NH₃⁹⁺ as an irregular cluster: a two-sided bound from Temple's inequality, with the next level bounded by Sturmians

An electron moves around these fixed nuclei, with positions (x, y, z) in bohr:
  1: charge 7 at (0, 0, 0)
  2: charge 1 at (−0.15, −0.35, −0.01)
  3: charge 1 at (0.34, −0.28, 0.02)
  4: charge 1 at (0.01, −0.21, 0.24)
E is the ground-state energy. In atomic units, without the constant repulsion between the nuclei, H = −∇²/2 + V, where V is the sum over the nuclei of −(charge)/(distance from the nucleus). Write Δ for ∇².
A variational calculation with many Gaussians gives E ≈ −32.542 (computed). It guides the search, but the proof does not rely on it. The task is to bound E from both sides, without a basis set. Proved bounds are rounded outwards at each step, and the window comes from the printed bounds.

Let E₁ be the next level. On these states (H − E)(H − E₁) ≥ 0, as no level lies between. For a trial state with mean ⟨H⟩ < E₁ and variance σ² = ⟨H²⟩ − ⟨H⟩², that gives
  ⟨H⟩ − σ²/(E₁ − ⟨H⟩) ≤ E ≤ ⟨H⟩ (Temple's inequality).
E₁ may be replaced by a proved lower bound that is still above ⟨H⟩, but not by a variational estimate, which is too high. So first bound E₁ from below.

Let T = (k² − ∇²)/2. By the Birman–Schwinger principle, H has as many levels below −k²/2 as −kT⁻¹V has eigenvalues above k. For one nucleus of charge Z, that operator's eigenvalues are Z/n, and its eigenfunctions are the Sturmians of shell n, which are hydrogen-like orbitals that all have the exponent k. Keep the shells n ≤ N on each nucleus, and raise its other eigenvalues to Z/(N + 1). In the inner product ⟨f|T|g⟩, that gives
  −kT⁻¹V ≤ C + F,
where the number C is the sum of Z/(N + 1) over the nuclei, and F is the sum of Z(1/n − 1/(N + 1)) times the projection on each shell that is kept. F has finite rank, so its eigenvalues are those of a small matrix of the Sturmians' overlaps. These are polynomials times exponentials, such as (1 + kR) exp(−kR) for two 1s Sturmians a distance R apart. If C plus F's second largest eigenvalue on these states is at most k, then E₁ ≥ −k²/2. Here are the smallest such k, rounded up, as shells are added:
  N | size of the matrix | C | k | F's two largest eigenvalues | −k²/2, rounded down
  1 | 4 | 5.000 | 5.59 | 3.766, 0.586 | −15.7
  2 | 20 | 3.333 | 5.21 | 5.321, 1.873 | −13.6
One more step, not shown, raises the bound by less than 5% of its distance from the computed E, so it is not kept. At k = 5.21, the condition was verified in interval arithmetic, which proves E₁ ≥ −13.6.

Terms that are alike share a coefficient, and are written as sums:
  Σ is over all the nuclei
  Σ_K is over the pair (1, 4), 0.32 apart
  Σ_L is over the pair (2, 4), 0.33 apart
  Σ_N is over the pair (3, 4), 0.40 apart
  Σ_O is over the pair (1, 3), 0.44 apart
  Σ_P is over the pair (2, 3), 0.50 apart
  Σ_T is over the triple (1, 2, 4)
Inside a sum, a, b and d are the electron's distances from the first, second and third nucleus. So |∇a| = 1 and Δa = 2/a, and c = ∇a·∇b is the cosine of the angle between the directions to the two nuclei. Also r² = x² + y² + z².

Now take ψ = P, with P a combination of Slater-like functions, so that Hψ = VP − ΔP/2. The variance is the mean square of Hψ/ψ − ⟨H⟩, the deviation of the local energy. The tables of regions show where that is large, but do not steer the search. Each round scans a fixed list of functions, with exponents and constants sized from the variational calculation, skipping any that are nearly combinations of those in use. Of the candidates that do not raise ⟨H⟩ too far, it keeps the one that gives the least σ². The others shown are sampled afterwards, favouring a low σ² or ⟨H⟩ but leaving out near-ties with the one kept. These rounds are only computed, and the last state is then treated rigorously.

Using the computed E, draw an exponent at random near 0.9√(−2E), and round it. Start with equal orbitals on all the nuclei, P = Σ(exp(−7.2a)).
Then ⟨H⟩ ≈ −22.0 and σ² ≈ 820. Temple's correction is about 820/8.4 ≈ 98.

Round 1. The variance comes from these regions:
  region | probability | share of σ² | mean deviation there
  within 0.1 of nucleus 1 | 4% | 6% | −33
  within 0.1 of nucleus 2 | 3% | 27% | 50
  within 0.1 of nucleus 3 | 3% | 29% | 60
  within 0.1 of nucleus 4 | 4% | 24% | 43
  in between | 72% | 13% | −5
  over 0.3 from every nucleus | 14% | 1% | −7
Some of the candidates have these Laplacians:
  f = Σ_L((a − b)² exp(−3.6a − 3.6b)), Δf = Σ_L((4(a − b)/a − 7.2(a − b)²/a − 4(a − b)/b − 7.2(a − b)²/b + 4(1 − c) + 25.92(1 + c)(a − b)²) exp(−3.6a − 3.6b)).
  f = Σ_K(b² exp(−7.2a)), Δf = Σ_K((6 − 14.4b²/a + 51.84b² − 28.8bc) exp(−7.2a)).
  f = Σ_N(exp(−3.6a − 7.2b)), Δf = Σ_N((−7.2/a − 14.4/b + 12.96(5 + 4c)) exp(−3.6a − 7.2b)).
  f = Σ_N(ab exp(−5a − 5b)), Δf = Σ_N((2a/b + 2b/a − 10a(2 + c) − 10b(2 + c) + 2c + 50ab(1 + c)) exp(−5a − 5b)).
  f = Σ_K(exp(−7.2a)/(0.5 + b)), Δf = Σ_K((−14.4/(a(0.5 + b)) + 51.84/(0.5 + b) − 2/(b(0.5 + b)²) + 14.4c/(0.5 + b)² + 2/(0.5 + b)³) exp(−7.2a)).
With the coefficients that minimize σ² for each of the 90 candidates, the results include:
  function | its coefficient | ⟨H⟩ | σ²
  Σ_L((a − b)² exp(−3.6a − 3.6b)) | −18 | −23.59 | 494
  Σ_K(b² exp(−7.2a)) | 230 | −23.21 | 209
  Σ_N(exp(−3.6a − 7.2b)) | −1.2 | −22.30 | 798
  Σ_N(ab exp(−5a − 5b)) | 140 | −22.31 | 209
  Σ_K(exp(−7.2a)/(0.5 + b)) | 51 | −32.19 | 27.6
  Σ_T((a + b + d) exp(−2.4a − 2.4b − 2.4d)) | 46 | −23.91 | 202
Keep Σ_K(exp(−7.2a)/(0.5 + b)). Rounded, P = Σ(exp(−7.2a)) + 50 Σ_K(exp(−7.2a)/(0.5 + b)).
Then ⟨H⟩ ≈ −32.2 and σ² ≈ 28. Temple's correction is about 28/19 ≈ 1.5.

Round 2. The variance comes from these regions:
  region | probability | share of σ² | mean deviation there
  within 0.1 of nucleus 1 | 18% | 24% | 3
  within 0.1 of nucleus 3 | under 0.5% | 1% | 2
  within 0.1 of nucleus 4 | 1% | 20% | 15
  over 0.3 from every nucleus | 9% | 3% | −3.1
  elsewhere | 72% | 52% | −0.7
Some of the candidates have these Laplacians:
  f = y² exp(−10√(0.1 + r²)), Δf = (2 + 100r²y²/(0.1 + r²) + 10r²y²/((0.1 + r²)√(0.1 + r²)) − 70y²/√(0.1 + r²)) exp(−10√(0.1 + r²)).
  f = Σ_O(exp(−5.76a − 1.44b)), Δf = Σ_O((−11.52/a − 2.88/b + 2.0736(17 + 8c)) exp(−5.76a − 1.44b)).
  f = Σ_K(exp(−7.2a − 3.6b)), Δf = Σ_K((−14.4/a − 7.2/b + 12.96(5 + 4c)) exp(−7.2a − 3.6b)).
  f = Σ_P(exp(−7.2a − 3.6b)), Δf = Σ_P((−14.4/a − 7.2/b + 12.96(5 + 4c)) exp(−7.2a − 3.6b)).
With the coefficients that minimize σ² for each of the 89 candidates, the results include:
  function | its coefficient | ⟨H⟩ | σ²
  y² exp(−10√(0.1 + r²)) | 910 | −32.23 | 25.6
  Σ_O(exp(−5.76a − 1.44b)) | 70 | −32.36 | 13.0
  Σ_K(exp(−7.2a − 3.6b)) | −61 | −32.49 | 3.85
  Σ_P(exp(−7.2a − 3.6b)) | 18 | −32.19 | 26.5
Keep Σ_K(exp(−7.2a − 3.6b)). Rounded, P = Σ(exp(−7.2a)) + 60 Σ_K(exp(−7.2a)/(0.5 + b)) − 60 Σ_K(exp(−7.2a − 3.6b)).
Then ⟨H⟩ ≈ −32.49 and σ² ≈ 3.9. Temple's correction is about 3.9/19 ≈ 0.21.

Round 3. The variance comes from these regions:
  region | probability | share of σ² | mean deviation there
  within 0.1 of nucleus 1 | 18% | 53% | 2.4
  within 0.1 of nucleus 2 | under 0.5% | 3% | −1
  within 0.1 of nucleus 3 | under 0.5% | 6% | 5
  within 0.1 of nucleus 4 | 1% | 2% | −2.1
  in between | 70% | 35% | −0.6
  over 0.3 from every nucleus | 11% | 1% | −0.2
Some of the candidates have these Laplacians:
  f = Σ_O(a exp(−7.2b)), Δf = Σ_O((2/a − 14.4a/b + 51.84a − 14.4c) exp(−7.2b)).
  f = Σ_L(b² exp(−7.2a)), Δf = Σ_L((6 − 14.4b²/a + 51.84b² − 28.8bc) exp(−7.2a)).
  f = Σ_P((b − a) exp(−7.2b)), Δf = Σ_P((−2/a + 2/b − 14.4(b − a)/b + 14.4(c − 1) + 51.84(b − a)) exp(−7.2b)).
With the coefficients that minimize σ² for each of the 88 candidates, the results include:
  function | its coefficient | ⟨H⟩ | σ²
  Σ_T((a + b + d) exp(−2.4a − 2.4b − 2.4d)) | 13 | −32.502 | 1.87
  Σ_O(a exp(−7.2b)) | −1.3 | −32.498 | 3.50
  Σ_T(exp(−2.4a − 2.4b − 2.4d)) | 24 | −32.519 | 1.02
  Σ_L(b² exp(−7.2a)) | no gain (meaning under about 1%)
  Σ_P((b − a) exp(−7.2b)) | 1.1 | −32.503 | 3.41
  Σ_K(b² exp(−7.2a)) | 11 | −32.488 | 3.59
Keep Σ_T(exp(−2.4a − 2.4b − 2.4d)). Rounded, P = Σ(exp(−7.2a)) + 160 Σ_K(exp(−7.2a)/(0.5 + b)) − 170 Σ_K(exp(−7.2a − 3.6b)) + 24 Σ_T(exp(−2.4a − 2.4b − 2.4d)).
Then ⟨H⟩ ≈ −32.519 and σ² ≈ 1.0. Temple's correction is about 1.0/19 ≈ 0.053.

Round 4. The variance comes from these regions:
  region | probability | share of σ² | mean deviation there
  within 0.1 of nucleus 1 | 17% | 19% | 0.5
  within 0.1 of nucleus 2 | under 0.5% | 5% | 2.8
  within 0.1 of nucleus 3 | under 0.5% | 4% | −5
  within 0.1 of nucleus 4 | 1% | 2% | −0.5
  in between | 71% | 63% | −0.2
  over 0.3 from every nucleus | 11% | 7% | 0.2
Some of the candidates have these Laplacians:
  f = Σ_P(exp(−7.2a)/(0.5 + b)), Δf = Σ_P((−14.4/(a(0.5 + b)) + 51.84/(0.5 + b) − 2/(b(0.5 + b)²) + 14.4c/(0.5 + b)² + 2/(0.5 + b)³) exp(−7.2a)).
  f = Σ_O(exp(−3.6a − 7.2b)), Δf = Σ_O((−7.2/a − 14.4/b + 12.96(5 + 4c)) exp(−3.6a − 7.2b)).
  f = Σ_N(exp(−3.6a − 3.6b)), Δf = Σ_N((−7.2/a − 7.2/b + 25.92(1 + c)) exp(−3.6a − 3.6b)).
With the coefficients that minimize σ² for each of the 87 candidates, the results include:
  function | its coefficient | ⟨H⟩ | σ²
  Σ_P(exp(−7.2a)/(0.5 + b)) | −0.90 | −32.521 | 0.900
  Σ_O(exp(−3.6a − 7.2b)) | 22 | −32.525 | 0.807
  Σ_N(exp(−3.6a − 3.6b)) | 14 | −32.524 | 0.792
  Σ_P((b − a) exp(−7.2b)) | −1.5 | −32.520 | 0.991
  Σ_O(exp(−5.76a − 1.44b)) | 17 | −32.533 | 0.499
Keep Σ_O(exp(−5.76a − 1.44b)). Rounded, P = Σ(exp(−7.2a)) + 130 Σ_K(exp(−7.2a)/(0.5 + b)) − 139 Σ_K(exp(−7.2a − 3.6b)) + 16 Σ_T(exp(−2.4a − 2.4b − 2.4d)) + 17 Σ_O(exp(−5.76a − 1.44b)).
Then ⟨H⟩ ≈ −32.533 and σ² ≈ 0.51. Temple's correction is about 0.51/19 ≈ 0.027.
One more round finds a smaller σ², but it is below the search's preset floor on σ², so that state is not kept, and the search stops.

For the last state kept, integration with interval arithmetic on boxes, with separate bounds at the nuclei and far away, gives −32.5351 ≤ ⟨H⟩ ≤ −32.5305 and σ² ≤ 0.518. Temple's correction is at most 0.518/18.9 ≤ 0.0275, which proves −32.5626 ≤ E ≤ −32.5305, a window of 0.032.